Bosons with three-body repulsion on the two-leg ladder at filling 2

Each site of the infinite two-leg ladder holds any number of bosons, n = b†b. A site has 2 leg bonds and 1 rung bond.
H = −Σ_leg K_ij − 3 Σ_rung K_ij + Σ u_i, with K_ij = b_i†b_j + h.c. and u = −¾n(n − 1) + (8/3)n(n − 1)(n − 2).
Bound e, the lowest energy per site at mean density ⟨n⟩ = 2.

Bounds and percentage ranges are rounded outwards (lower ends down, upper ends up), and the tail's coefficients down. Gaps and other percentages come from the printed numbers.

Anderson's bound writes H as a sum of overlapping cluster Hamiltonians h, each at least its lowest level. Single bonds need no chemical potential here. Each h conserves N = Σ n, so small N can be diagonalized (levels at or near the minimum are rounded down, to certified floors). For the tail of large N, h is bounded by a sum of one-site floors, since ±K_ij ≤ n_i + n_j.
A leg bond has h = −K₁₂ + 0.2(u₁ + u₂). On |2, 2⟩, |3, 1⟩, |4, 0⟩ (symmetrized) it is [−0.6, −2√3, 0; −2√3, 2.3, −2; 0, −2, 11]. For N = 0…5 the lowest levels are 0, −1, −2.156, −2.879, −2.9955, −1.641. For whole n the floor is (8/15)n³ − 1.75n² + (13/60)n ≥ 2n − 6.7 on each end, so h ≥ 2N − 13.4, which is at least −1.4 from N = 6 on.
A rung bond has 3 times the h of a leg bond.
So e ≥ −2.9955 + 1/2 × (−8.9865) ≥ −7.489.

For the star of bonds around a site, let h be 0.61u − 2.32n at the centre, plus the mean of 0.12u + 0.13n − K over its 2 leg neighbours, plus 0.27u − 0.63n − 1.5K for its rung neighbour. For N = 0…12 the lowest levels are 0, −3.308, −7.178, −9.308, −10.754, −11.325, −11.747, −11.999, −12.0338, −11.671, −10.808, −9.27, −6.923. For whole n the floor is (122/75)n³ − 5.3375n² − 1.1092n ≥ 3n − 16.556 on the centre, 0.16n³ − 0.525n² − 0.07n ≥ 3n − 10.44 on each of 2 tips and 0.72n³ − 2.3625n² − 0.4875n ≥ 3n − 12.285 on one tip, so h ≥ 3N − 49.721, which is at least −10.721 from N = 13 on. The stars add up to H with u replaced by u − 2.82n, so e ≥ 5.64 − 12.0338 ≥ −6.394.

Trial states bound e from above. The best Gutzwiller product of one-site states that was found has probabilities P(0), P(1), … ≈ 0.016, 0.191, 0.579, 0.205, 0.009, <0.001, … with |⟨b⟩| = 1.21. From its unrounded amplitudes, on-site energy 1.988 and hopping −7.314 give e ≤ −5.326. Products of clusters of 2 sites, holding all the rung bonds, give −5.720. Matrix-product states of bond dimension 2, 4, 8 and 12 give −5.808, −5.933, −5.951 and −5.954.

In the table, a cluster's bonds first have equal weights within a class, each with its share of its ends. Then each u, n and bond gets its own weight. The chemical potential is optimized for every entry. Sectors up to the listed N are certified one by one, on symmetric states, which hold the lowest level by Perron–Frobenius. A double star is a bond and every bond that touches it. 'With all neighbours' adds every adjacent site, and all bonds among them. Gaps from the reweighted bounds to −5.954 are relative to T = 7.62, the size of the hopping energy in the matrix-product state.
clusters | sites | N ≤ | states in the largest sector | e ≥ (equal) | e ≥ (reweighted) | gap | seconds
bonds | 2, 2 | 24 | 13 | −7.489 | −7.489 | 20% | 0.1
stars | 4 | 12 | 252 | −6.443 | −6.394 | 5.8% | 0.3
4-rings | 4 | 12 | 119 | −6.417 | −6.417 | 6.1% | 0.07
double stars | 6, 6 | 22 | 40404 | −6.273 | −6.179 | 3.0% | 50
two 4-rings on one bond | 6 | 18 | 8536 | −6.202 | −6.154 | 2.6% | 2
bonds with all neighbours | 6, 6 | 22 | 40404 | −6.211 | −6.154 | 2.6% | 52

Once averaged over the lattice's symmetries, a state has the same ⟨n⟩, ⟨u⟩ and ⟨K⟩ throughout each class, and reweighting exploits that. The optimum of the equally weighted two 4-rings on one bond has these uncertified averages:
part | averages | its best share of the class's u or K
α: 4 sites of degree 2 | ⟨n⟩ = 2.00, ⟨u⟩ = 1.49 | 0.33
β: 2 sites of degree 3 | ⟨n⟩ = 2.00, ⟨u⟩ = 1.63 | 0.67
4 leg bonds α–β | ⟨K⟩ = 2.90 | 1.00
2 rung bonds α–α | ⟨K⟩ = 3.27 | 0.28
1 rung bond β–β | ⟨K⟩ = 3.17 | 0.72
After reweighting, ⟨u⟩ = 1.58 on sites, ⟨K⟩ = 2.88 on leg bonds and ⟨K⟩ = 3.24 on rung bonds. Leaving the weights of n, of u or of the bonds unoptimized gives −6.184, −6.199 or −6.200. With all weights free, also making equivalent sites agree on every P(n) up to n = 5 gives −6.153. At the reweighted optimum (−6.154) the 6-site cluster has N = 12, and P(n) ≈ 0.011, 0.179, 0.615, 0.189, 0.006, <0.001, … on a site of degree 3, against 0.011, 0.182, 0.608, 0.192, 0.007, <0.001, … in the matrix-product state. Thus −6.153 ≤ e ≤ −5.954, and the Gutzwiller bound is too high by 8.2% to 11% of T.

With the hopping scaled by s, using reweighted stars:
s | e ≥ | Gutzwiller e ≤ | its largest |⟨b⟩|
1/4 | −1.827 | −1.500 | 0
1/2 | −2.891 | −2.124 | 0.99
3/4 | −4.506 | −3.584 | 1.14
5/4 | −8.422 | −7.216 | 1.25
3/2 | −10.536 | −9.201 | 1.27
2 | −14.922 | −13.360 | 1.30
As e is concave in s, the true hopping energy at s = 1 is at least (−14.922 + 5.954)/1 = −8.968 and at most (−5.954 + 2.891)/0.5 = −6.126.